Ground-state bootstrap of a Kerr oscillator with one- and two-photon driving

A bosonic mode a has, with no cut-off on the number of quanta,
  H = a†²a² + a†a + 0.25(a† + a) − 2(a†² + a²).
Bound its lowest eigenvalue E₀ on both sides.

Bounds, including derived ones, are rounded outwards (lower ones down, upper ones up). Widths and growth factors come from the printed numbers, and keep two significant digits.

Means are taken in a ground state, averaged over complex conjugation, so they are real. The equation of motion is
  [a, H] = 2a†a² − 4a† + a + 0.25
For y(m, n) = ⟨a†ᵐaⁿ⟩, stationarity is the recursion
  2(m − n) y(m + 1, n + 1) + 4n y(m + 1, n − 1) + (m − n)(m + n) y(m, n) − 4m y(m − 1, n + 1) − 0.25n y(m, n − 1) + 0.25m y(m − 1, n) + 2n(n − 1) y(m, n − 2) − 2m(m − 1) y(m − 2, n) = 0
Some of its first cases, as ⟨[O, H]⟩ = 0, are
  O = a: 2⟨a†a²⟩ − 3⟨a⟩ + 0.25 = 0
  O = a²: 4⟨a†a³⟩ + 4⟨a²⟩ − 8⟨a†a⟩ + 0.5⟨a⟩ − 4 = 0
  O = a†a²: 2⟨a†²a³⟩ + 4⟨a³⟩ − 5⟨a†a²⟩ − 0.25⟨a²⟩ + 0.5⟨a†a⟩ − 4⟨a⟩ = 0
  O = a³: 6⟨a†a⁴⟩ + 9⟨a³⟩ − 12⟨a†a²⟩ + 0.75⟨a²⟩ − 12⟨a⟩ = 0
No operator lowers the ground energy, so ⟨O†[H, O]⟩ ≥ 0:
  O = a: −2⟨a†²a²⟩ + 4⟨a²⟩ − ⟨a†a⟩ − 0.25⟨a⟩ ≥ 0
  O = a†: 2⟨a†²a²⟩ − 4⟨a²⟩ + 5⟨a†a⟩ + 0.25⟨a⟩ + 1 ≥ 0
  O = a†a: 8⟨a²⟩ − 0.25⟨a⟩ ≥ 0
  O = a²: −4⟨a†³a³⟩ + 8⟨a†a³⟩ − 4⟨a†²a²⟩ − 0.5⟨a†a²⟩ + 4⟨a²⟩ ≥ 0
  O = a†²: 4⟨a†³a³⟩ − 8⟨a†a³⟩ + 28⟨a†²a²⟩ + 0.5⟨a†a²⟩ − 20⟨a²⟩ + 40⟨a†a⟩ + ⟨a⟩ + 8 ≥ 0

For a short certificate, H equals −2.95 + v†Gv, where the positive pivots of G's Gaussian elimination show that it is a sum of squares:
  v = (a², a†², a, a†, 1), G = [0.98252, 0, −0.06525, 0.1077, −1.514; 0, 0.01748, −0.1077, 0.06525, −0.07476; −0.06525, −0.1077, 0.67378, −0.41124, 0.5654; 0.1077, 0.06525, −0.41124, 0.2563, −0.4459; −1.514, −0.07476, 0.5654, −0.4459, 2.65874], pivots ≈ 0.98, 0.017, 0.0059, 2.0×10⁻⁴, 0.0011
So E₀ ≥ −2.95.

By themselves, squares O†O with O above degree 2 add nothing, since their leading terms can't cancel. They count in the rows that impose both ⟨O†O⟩ ≥ 0 and ⟨O†[H, O]⟩ ≥ 0. The table has the least and greatest ⟨H⟩ that the constraints allow, for all O up to a degree, from exactly checked semidefinite duals. The width between them is relative to 0.0412, the best upper bound's gain over the best coherent state, whose energy is about −2.8725.

constraints | free moments | lower | upper | width | seconds
squares only | 8 | −2.9415 | none | — | 0.02
both, degree 2 | 7 | −2.9415 | −1.6079 | 32 | 0.04
both, degree 3 | 10 | −2.91394 | −2.5329 | 9.2 | 0.08
both, degree 4 | 13 | −2.913653937 | −2.9090 | 0.11 | 0.1
both, degree 5 | 16 | −2.9136538978 | −2.9136538977 | 2.4×10⁻⁹ | 0.2

A trial state with 70 oscillator states gives E₀ ≤ −2.9136538977. With constraints left out at degree 4, each bound's distance from the opposite end of the best interval, [−2.9136538978, −2.9136538977], grows by the factor in brackets:

restriction | lower | upper
O above degree 2 only annihilates | −2.9151 (×37000) | −2.6029 (×67)
O above degree 2 has at most one creation operator | −2.913665 (×280) | −2.8404 (×16)
⟨O†[H, O]⟩ ≥ 0 only to degree 3, stationarity kept | −2.913653969 (×1.8) | −2.9015 (×2.6)
⟨O†O⟩ only to degree 3 | −2.913709 (×1400) | −2.7456 (×36)

With ⟨H⟩ at most the trial state's energy, the constraints bound other means, beside uncertified values.

mean of | certified at degree 4 | an optimum with squares only
a†a | [1.48063, 1.48064] | 1.41
a†²a² | [2.52448, 2.52449] | 2.53
a† + a | [−2.38311, −2.38309] | −2.12
a†² + a² | [3.16149, 3.16151] | 3.17

The best coherent state, rounded to a = −1.3, gives E₀ ≤ −2.8639. The ratio ⟨a†²a²⟩/⟨a†a⟩² is in [1.1515, 1.1516], so the quanta are bunched. The variance of i(a† − a) is in [0.7997, 0.7998], below the vacuum's 1.